The saturation field of a Heisenberg magnet on an infinite decorated chain of four sites per cell

Site i has spin sᵢ and spin vector Sᵢ (ħ = 1). H is the sum of h over all shifts of the site numbers by multiples of 4. When −BΣᵢ Sᵢᶻ is added, the fully polarized state is a ground state exactly when B ≥ B*. Enclose B* for
  (a) h = S₁·S₂ + S₁·S₄ + S₁·S₅ + S₃·S₄ + S₃·S₆ + S₄·S₇ + S₄·S₈, with all spins 1
  (b) h = 2S₁·S₂ + 3S₁·S₄ + S₁·S₅ + S₃·S₄ + 3S₃·S₆ + 2S₄·S₇ + S₄·S₈, with spin 2 on sites 1, 3 and 4; 1 on site 2
  (c) h = 3S₁·S₂ + 3S₁·S₄ + S₁·S₅ + S₃·S₄ + 2S₃·S₆ + S₄·S₇ + S₄·S₈, with all spins 1/2
  (d) h = 2S₁·S₂ + S₁·S₄ + 2S₁·S₅ + 2S₃·S₄ + 3S₃·S₆ + 3S₄·S₇ + 3S₄·S₈, with all spins 1

Bounds are rounded outwards (lower ones down, upper ones up). Percentages come from the rounded numbers as printed.

(a) Put nᵢ = sᵢ − Sᵢᶻ ≥ 0 and let J be the couplings. Counted from the polarized state, the energy is Σ Jnᵢnⱼ + Σ (B − Σⱼ Jsⱼ)nᵢ plus the transverse exchange. With |A|² = A†A, that exchange is the cross part of W/2, where
  W = (1/4)|S₁⁺ + 4S₂⁺|² + (1/9)|3S₁⁺ + 2S₄⁺|² + (1/36)|4S₁⁺ + 3S₄⁺|² + |S₁⁺ + S₅⁺|² + |S₃⁺ + S₆⁺|² + |S₄⁺ + S₇⁺ + S₈⁺|² + translates.
The rest of W is Σ κᵢSᵢ⁻Sᵢ⁺, and Sᵢ⁻Sᵢ⁺ = nᵢ(2sᵢ + 1 − nᵢ) ≤ 2sᵢnᵢ. Both W and Σ Jnᵢnⱼ are nonnegative and can be dropped. So no number of flips lowers the energy once B ≥ Σⱼ Jsⱼ + κᵢsᵢ at every site:
site | Σⱼ Jsⱼ | κᵢ | field
1 | 4 | 1/4 + 1 + 4/9 + 1 + 1 = 133/36 | 277/36
2 | 2 | 4 + 1 = 5 | 7
3 | 3 | 1 + 1 = 2 | 5
4 | 5 | 4/9 + 1/4 + 1 + 1 = 97/36 | 277/36
So B* ≤ 277/36.

One magnon, made by Σ uᵢSᵢ⁻, lowers the energy if B < Σ Jsᵢsⱼ(uᵢ − uⱼ)²/Σ sᵢuᵢ². With u = (−4, 1, 0, 6), changing sign from cell to cell,
  B* ≥ [5² + 10² + 8² + 2·6² + 1² + 12²]/[4² + 1² + 6²] = 406/53 ≥ 7.6603.

Hence 7.6603 ≤ B* ≤ 7.6945, a gap of 0.45% of the lower bound.

(b) Now
  W = (1/2)|S₁⁺ + 4S₂⁺|² + (1/4)|4S₁⁺ + 3S₄⁺|² + |S₁⁺ + S₅⁺|² + 3|S₃⁺ + S₆⁺|² + (1/4)|S₄⁺ + 4S₇⁺|² + |S₄⁺ + S₇⁺ + S₈⁺|² + translates.
It is enough that B reach these fields:
site | Σⱼ Jsⱼ | κᵢ | field
1 | 12 | 1/2 + 4 + 1 + 1 = 13/2 | 25
2 | 10 | 8 + 3 = 11 | 21
3 | 9 | 3 + 4 + 1 = 8 | 25
4 | 16 | 9/4 + 1/4 + 1 + 1 = 9/2 | 25
So B* ≤ 25.

With u = (−5, 2, 1, 7), changing sign from cell to cell,
  B* ≥ [4·7² + 12·12² + 4·10² + 4·6² + 6·3² + 8·8² + 4·14²]/[2·5² + 2² + 2·1² + 2·7²] = 1909/77 ≥ 24.7922.

Hence 24.7922 ≤ B* ≤ 25, a gap of 0.84% of the lower bound.

(c) Now
  W = (3/5)|S₁⁺ + 2S₂⁺|² + (3/5)|S₁⁺ + 3S₂⁺|² + (3/10)|2S₁⁺ + 3S₄⁺|² + (1/10)|3S₁⁺ + 4S₄⁺|² + |S₁⁺ + S₅⁺|² + (1/2)|4S₃⁺ + S₆⁺|² + |S₄⁺ + S₇⁺ + S₈⁺|² + translates.
It is enough that B reach these fields:
site | Σⱼ Jsⱼ | κᵢ | field
1 | 4 | 3/5 + 3/5 + 6/5 + 9/10 + 1 + 1 = 53/10 | 133/20
2 | 5/2 | 12/5 + 27/5 + 1/2 = 83/10 | 133/20
3 | 2 | 8 + 1 = 9 | 13/2
4 | 7/2 | 27/10 + 8/5 + 1 + 1 = 63/10 | 133/20
So B* ≤ 133/20.

With u = (7, −3, −1, −5), changing sign from cell to cell,
  B* ≥ [10² + (3/4)·12² + (1/4)·14² + (3/4)·4² + (1/4)·6²]/[(1/2)·7² + (1/2)·3² + (1/2)·1² + (1/2)·5²] = 139/21 ≥ 6.6190.

Hence 6.6190 ≤ B* ≤ 6.65, a gap of 0.47% of the lower bound.

(d) Now
  W = 2|S₁⁺ + S₂⁺|² + (1/4)|4S₁⁺ + S₄⁺|² + 2|S₁⁺ + S₅⁺|² + 3|S₃⁺ + S₆⁺|² + (1/4)|S₄⁺ + 4S₇⁺|² + |S₄⁺ + S₈⁺|² + 2|S₄⁺ + S₇⁺ + S₈⁺|² + translates.
It is enough that B reach these fields:
site | Σⱼ Jsⱼ | κᵢ | field
1 | 7 | 2 + 4 + 2 + 2 = 10 | 17
2 | 5 | 2 + 3 = 5 | 10
3 | 8 | 3 + 4 + 2 = 9 | 17
4 | 12 | 1/4 + 1/4 + 1 + 1 + 2 + 2 = 13/2 | 37/2
So B* ≤ 37/2.

With u = (−1, 0, 1, 8), changing sign from cell to cell,
  B* ≥ [5·1² + 4·9² + 2·2² + 2·7² + 3·16²]/[2·1² + 8²] = 401/22 ≥ 18.2272.

Hence 18.2272 ≤ B* ≤ 18.5, a gap of 1.5% of the lower bound.